Handy–Bessis bounds for a linear rotor in the potential −10 cos θ + 25 cos³θ, with M = 0

A linear rigid rotor at an angle θ to a field has H = J² + V, with V = −10 cos θ + 25 cos³θ, in units of its rotational constant. Its angular momentum about the field is M = 0, and J is not truncated. Bound the lowest level of this sector, E₀.

Bounds, including derived ones, are rounded outwards (lower ones down, upper ones up). Widths and widening factors come from the printed numbers.

Let z = cos θ, with a prime for d/dz. The lowest state has no node, so μₜ = ∫zᵗψ dz are the moments of a positive measure. For a test function h, (H − E)h = R with
  R = (z² − 1)h″ + 2zh′ + (25z³ − 10z − E)h.
At E = E₀, ∫Rψ dz = 0. Taking h = zᵗ gives
  25μₜ₊₃ − 10μₜ₊₁ + [t(t + 1) − E]μₜ − t(t − 1)μₜ₋₂ = 0
With μ₀ = 1, in terms of E, μ₁ and μ₂,
  μ₃ = 0.04E + 0.4μ₁
  μ₄ = −0.08μ₁ + 0.04Eμ₁ + 0.4μ₂
  μ₅ = 0.08 + 0.016E + 0.16μ₁ − 0.24μ₂ + 0.04Eμ₂
  μ₆ = (−12E + E² + 10μ₁ + 20Eμ₁ + 100μ₂)/625

Their Hankel matrix must be positive, also when weighted by 1 − z². For instance,
  μ₂μ₄ − μ₃² = (−E² − 20Eμ₁ − 100μ₁² − 50μ₁μ₂ + 25Eμ₁μ₂ + 250μ₂²)/625 ≥ 0
Where that fails, some h has R > 0, which the integral above forbids at E₀. At E = −7,
  h = −z⁵ + z³ + z² + 0.6z + 0.44
  h′ = −5z⁴ + 3z² + 2z + 0.6
  h″ = −20z³ + 6z + 2
  R = −25z⁸ + 35z⁶ − 12z⁵ + 5z⁴ + 40z³ + 7z² − 5z + 1.08
R is positive for −1 < z < 1, with minimum 0.029 at z ≈ −0.778. As h > 0 too, the local energy E + R/h exceeds E, and E₀ > −7 (Barta).
At E = −4,
  h = z⁵ + 0.2z² + 0.7z + 0.26
  h′ = 5z⁴ + 0.4z + 0.7
  h″ = 20z³ + 0.4
  R = 25z⁸ − 10z⁶ + 39z⁵ + 17.5z⁴ − 15.5z³ − 5z² + 1.6z + 0.64
R is positive for −1 < z < 1, with minimum 0.034 at z ≈ −0.827. Here h changes sign at z ≈ −0.403. Kept only where h < 0, so that hR < 0, the test function is a trial state of energy below E, so E₀ < −4.
The table has the best bounds found as more moments are used, each with an exactly checked h. Diagonalization guides the search for E. The interval's width is relative to the first excitation energy in this sector, E₁ − E₀ ≈ 6.51.

moments up to | matrix size | E₀ | width | seconds
z⁴ | 3 | [−14.1, 3.0] | 2.6 | 0.02
z⁶ | 4 | [−8.6, 1.0] | 1.5 | 0.03
z⁸ | 5 | [−6.5, −4.5] | 0.31 | 0.03
z¹⁰ | 6 | [−5.66, −5.33] | 0.051 | 0.04
z¹² | 7 | [−5.500, −5.460] | 0.0061 | 0.04
z¹⁴ | 8 | [−5.4799, −5.4762] | 5.7×10⁻⁴ | 0.05
z¹⁶ | 9 | [−5.47804, −5.47776] | 4.3×10⁻⁵ | 0.06
z²⁰ | 11 | [−5.47788591, −5.47788504] | 1.3×10⁻⁷ | 0.1

With moments up to z¹⁰: leaving out the matrix weighted by 1 − z² widens the interval to [−28.1, −5.33], by a factor of 69.

E₀ is concave in the coefficient of z³ in V, with slope ⟨z³⟩. The same method gives E₀ ≥ −4.9807576 at 24.3 and E₀ ≥ −5.9797556 at 25.7. The chords to E₀ ≤ −5.47788504 at 25 put ⟨z³⟩ in [−0.7170, −0.7101], and diagonalization gives −0.7137.

Perturbation theory about the free rotor multiplies its lowest state by 1 + h₁ + h₂ + …, with
  h₁ = (−15z − 25z³)/12
  h₂ = (1350z² + 1200z⁴ + 625z⁶)/504
Its energy term vanishes at orders 3 and 5. Its partial sums, of the terms as rounded, compare with the best bounds on E₀ as follows.

order | energy term | sum | (sum − nearer bound)/(E₁ − E₀)
0 and 1 | 0 | 0 | 0.84
2 | −75/14 ≈ −5.357 | −5.357 | 0.019
4 | ≈ −7.013 | −12.370 | −1.1
6 | ≈ 19.132 | 6.762 | 1.9

Let E* be the lowest level for M = 1. With test functions (1 − z²)^(1/2) h,
  R = (z² − 1)h″ + 4zh′ + (25z³ − 10z + 2 − E)h
  25μₜ₊₃ − 10μₜ₊₁ + [(t + 1)(t + 2) − E]μₜ − t(t − 1)μₜ₋₂ = 0
  μ₃ = −0.08 + 0.04E + 0.4μ₁
  μ₄ = −0.24μ₁ + 0.04Eμ₁ + 0.4μ₂
  μ₅ = 0.048 + 0.016E + 0.16μ₁ − 0.48μ₂ + 0.04Eμ₂
At E = 1.3,
  h = −z⁷ + 2z⁶ − 0.2z⁴ − 2.9z³ + 0.6z² + 0.46z + 1.86
  h′ = −7z⁶ + 12z⁵ − 0.8z³ − 8.7z² + 1.2z + 0.46
  h″ = −42z⁵ + 60z⁴ − 2.4z² − 17.4z + 1.2
  R = −25z¹⁰ + 50z⁹ + 10z⁸ − 95.7z⁷ + 36.9z⁶ + 59z⁵ − 25.24z⁴ − 13.73z³ + 4.22z² + 0.962z + 0.102
R is positive for −1 < z < 1, with minimum 0.058 at z ≈ −0.0868. Also h > 0, so E* > 1.3.
At E = 1.55,
  h = z⁷ − 3z⁶ + 0.5z⁵ + 0.3z⁴ + 5.4z³ − 0.9z² − 1.06z − 3.68
  h′ = 7z⁶ − 18z⁵ + 2.5z⁴ + 1.2z³ + 16.2z² − 1.8z − 1.06
  h″ = 42z⁵ − 90z⁴ + 10z³ + 3.6z² + 32.4z − 1.8
  R = 25z¹⁰ − 75z⁹ + 2.5z⁸ + 107.95z⁷ − 33.35z⁶ − 47.275z⁵ + 18.035z⁴ + 6.63z³ − 2.405z² − 0.317z + 0.144
R is positive for −1 < z < 1, with minimum 0.039 at z ≈ 0.273. Here h < 0, so the local energy E + R/h is below E, and E* < 1.55.
Moments up to z²⁰ put E* in [1.47532427, 1.47532479], and E* − E₀ in [6.95320931, 6.95321070].